Relaxation rate of a birth–death process with saturating self-activation

A count n = 0, 1, 2, … rises by one at rate b(n) = 8 + 3n/(n + 2) (inflow + saturating self-activation) and falls by one at rate d(n) = 0.05n(n − 1)(n − 2) + 20n/(n² + 9) (three-body loss + substrate-inhibited removal). Bound the generator's gap Δ, with no cut-off on n.

Bounds are rounded outwards (lower ones down, upper ones up), and the constant B in Hardy's inequality is rounded up. Percentages come from the printed bounds.

For any observable f, the differences f(n+1) − f(n) decay under a tridiagonal matrix whose row n is −d(n), a(n) = b(n) + d(n+1), −b(n+1). Constants drop out, so its lowest level is Δ. A positive trial vector with successive ratios v(n) gives Chen's Barta-type bound Δ ≥ inf κ(n), κ = a(n) − d(n)/v(n−1) − b(n+1)v(n).
With v = 1, κ = (3n⁸ + 18n⁷ + 84n⁶ + 270n⁵ − 13n⁴ − 1848n³ − 3134n² + 11820n + 10800)/[20(n + 2)(n + 3)(n² + 9)(n² + 2n + 10)], and runs 1, 15/26, 10/39, 17/30, 1.40, 2.62, …. Its least value is at n = 2, so Δ ≥ 10/39.

From π(n+1)/π(n) = b(n)/d(n+1), the equilibrium π runs 0.0018, 0.0072, 0.0209, 0.0548, 0.1220, 0.2053, 0.2403, 0.1907, 0.1038, 0.0397, 0.0110, 0.0022, …, with median 6. Hardy's inequality gives Δ ≥ 1/(4B), where B is the largest product of a tail's probability and the resistance Σ1/(πb) between it and the median. From the unrounded π, the largest on each side are 0.2066 × 1.300 for n ≤ 4 and 0.1571 × 0.9135 for n ≥ 8. So Δ ≥ 1/(4 × 0.269) ≥ 0.929.

To force κ ≥ x, take p(n) = b(n+1)v(n) from the pivots p(n) = a(n) − x − b(n)d(n)/p(n−1). Long values of b, d and a are shown to five digits, but used unrounded:
n | b | d | a | p at x = 2.56, rounded down | at 2.58, up
0 | 8 | 0 | 10 | 7.44 | 7.42
1 | 9 | 2 | 157/13 | 7.09 | 7.08
2 | 9.5 | 40/13 | 197/15 | 6.45 | 6.43
3 | 9.8 | 109/30 | 14.2 | 6.11 | 6.09
4 | 10 | 4.4 | 271/17 | 6.17 | 6.14
5 | 71/7 | 101/17 | 395/21 | 6.48 | 6.42
6 | 10.25 | 26/3 | 2687/116 | 6.89 | 6.75
7 | 31/3 | 749/58 | 29.325 | 7.39 | 6.98
8 | 10.4 | 6932/365 | 37.6 | 8.31 | 6.73
9 | 115/11 | 27.2 | 48.289 | 11.5 | 3.46
10 | 10.5 | 4124/109 | 802/13 | – | −55.7
As p(9) ≥ b(10), continue with v = 1. Then κ(10 + j) − 2.56 ≥ (15j⁸ + 1290j⁷ + 48464j⁶ + 1038398j⁵ + 13864875j⁴ + 117935760j³ + 622436866j² + 1855925572j + 2378294880)/[100(j + 13)(j + 12)(j² + 22j + 130)(j² + 20j + 109)] ≥ 0, so Δ ≥ 2.56. The pivot −55.7 shows that a finite block has a level at or below 2.58, so Δ ≤ 2.58.

The same two tests, with x optimized:
pivots kept | tail v | Δ ≥ | Δ ≤ | width over the best upper bound | seconds
2 | 1 | 0.256 | 6.68 | 250% | 0.4
4 | 1 | 0.497 | 3.97 | 135% | 0.4
6 | 1 | 1.68 | 3.02 | 52% | 0.3
7 | 1 | 2.22 | 2.80 | 23% | 0.4
9 | 1 | 2.551 | 2.599 | 1.9% | 0.4
11 | 1 | 2.57012 | 2.5717 | 0.061% | 0.4
13 | 1 | 2.57054 | 2.57057 | 0.0012% | 0.4

So 2.57054 ≤ Δ ≤ 2.57057, a width of 0.0012% of the upper bound. Hardy reaches 36% of that bound, and v = 1 reaches 10%. The test function n has ⟨b⟩/Var n ≈ 10.2/2.95, about 1.35 times that bound (uncertified).